The equation of state of the t–J model on the kagome lattice

Spin-½ electrons move on an infinite two-dimensional lattice with sites A, B and C in each cell, and the operators c are projected so that no site is doubly occupied. Each cell's bonds, with the far end's cell offset in brackets, are A–B, A–C, B–C, B–A(1,0), C–A(0,1), B–C(1,−1). Each site has four bonds.

  H = Σ_bonds [−t T_ij + J(S_i·S_j − (1/4) n_i n_j)],

with T_ij = Σ_σ (c†_iσ c_jσ + h.c.), n_i = n_i↑ + n_i↓ and S_i the spin at i. Here t = −1 and J = 2. Let e(n) be the ground-state energy per site at n electrons per site. What do bounds on it prove about the chemical potential, the charge gap at n = 1/3 and phase separation?

Bounds are rounded outwards (lower ones down, upper ones up), the lines' intercepts down and trial values Φ up; a tiny safety margin can shift even round values. Percentages come from the printed numbers.

Lower bounds come from Anderson's argument. In a symmetry-averaged state equivalent terms have equal means, so one cell of H − μ Σ n_i has the same mean as any cluster operator h with the same total coefficient for each type of term. That mean is at least the lowest level of h over all particle numbers. All sites are equivalent. The coefficients are optimized on the sites A01 B01 C01 C10 A11, and then on A01 B01 C01 A02 B02 C10 A11 B11 C11 A12, there with T_ij and S_i·S_j allowed on further pairs, in 11 s a point. Sites are named by position, so B10 is site B of cell (1,0). Upper bounds are from mean-field states or strips in matrix-product states of bond dimension up to 64. The gap between the two is given relative to the energy that the upper bound gains over uncorrelated sites, filled at random.

At n = 1/3, with sites numbered from 1 as listed, the coefficients on five sites, at μ = −2.68, round to
  h = 4.24(T_12 + T_23 + T_24 + T_25)/4 + 1.76(T_13 + T_45)/2 + 9.88(S_1·S_2 + S_2·S_3 + S_2·S_4 + S_2·S_5)/4 + 2.12(S_1·S_3 + S_4·S_5)/2 − 2.81(n_1 n_2 + n_2 n_3 + n_2 n_4 + n_2 n_5)/4 − 0.19(n_1 n_3 + n_4 n_5)/2 + 3.73(n_1 + n_3 + n_4 + n_5)/4 + 4.31 n_2.
With 0, 1, 2, … electrons the lowest levels are about 0.000, 0.05, 0.006, 0.001, 0.34, 1.86. The proved minimum gives e ≥ [−0.0001 − 2.68]/3 ≥ −0.894. A separate certificate, not shown, has less rounded coefficients, and its own minimum over all particle numbers gives −0.893.

The table's other lower bounds, including all those on 10 sites, come from separate certificates that are not shown. Unless stated otherwise, what follows uses the better lower bound in each row. Each certificate holds at every density, as a line of slope μ below e(n).
n | lower bound, 5 sites | lower bound, 10 sites | upper bound | uncorrelated sites | gap | the better bound's line
1/6 | −0.447 | −0.422 | −0.380 | −0.028 | 12% | −0.001 − 2.528n
1/3 | −0.893 | −0.843 | −0.742 | −0.111 | 16% | −0.001 − 2.528n
1/2 | −1.339 | −1.261 | −1.098 | −0.250 | 19% | −0.062 − 2.399n
2/3 | −1.709 | −1.622 | −1.421 | −0.444 | 21% | −0.349 − 1.91n
5/6 | −1.910 | −1.848 | −1.691 | −0.694 | 16% | −1.133 − 0.859n
Exactly, e(0) = 0.

Since e is convex, its slopes on either side of n lie between those of any chords to a lower and a higher density. The best chords give:
  n = 1/6: μ ≥ (−0.422 − 0)/(1/6) ≥ −2.54 and μ ≤ (−1.098 + 0.422)/(1/3) ≤ −2.02
  n = 1/3: μ ≥ (−0.843 − 0)/(1/3) ≥ −2.53 and μ ≤ (−1.421 + 0.843)/(1/3) ≤ −1.73
  n = 1/2: μ ≥ (−1.261 − 0)/0.5 ≥ −2.53 and μ ≤ (−1.691 + 1.261)/(1/3) ≤ −1.29
  n = 2/3: μ ≥ (−1.622 − 0)/(2/3) ≥ −2.44 and μ ≤ (−1.691 + 1.622)/(1/6) ≤ −0.41
  n = 5/6: μ ≥ (−1.848 + 0.380)/(2/3) ≥ −2.21
The charge gap at n = 1/3, the jump of the slope, is at most −1.73 + 2.53 = 0.8. Chords cannot show that it is positive.

If two densities coexist, e is linear between them. That rules out this pair, and any that enclose it:
  0 and 5/6: mixed with weights 4/5 and 1/5, they have energy at least −0.370, but e(1/6) ≤ −0.380.

At a given μ the density minimizes e − μn. A line a + sn and a trial value Φ of e − μn then require a + (s − μ)n ≤ Φ.
  At μ = −2.2 the state with n = 1/6 reaches −0.013, so n ≥ (−0.013 + 0.001)/(−2.528 + 2.2) ≥ 0.03 and n ≤ (−0.013 + 1.133)/(−0.859 + 2.2) ≤ 0.84.
  At μ = −1.9 the state with n = 2/3 reaches −0.154, so n ≥ (−0.154 + 0.001)/(−2.528 + 1.9) ≥ 0.24 and n ≤ (−0.154 + 1.133)/(−0.859 + 1.9) ≤ 0.95.
  At μ = −1.5 the state with n = 5/6 reaches −0.441, so n ≥ (−0.441 + 0.001)/(−2.528 + 1.5) ≥ 0.42.
  At μ = −1.2 the state with n = 5/6 reaches −0.691, so n ≥ (−0.691 + 0.062)/(−2.399 + 1.2) ≥ 0.52.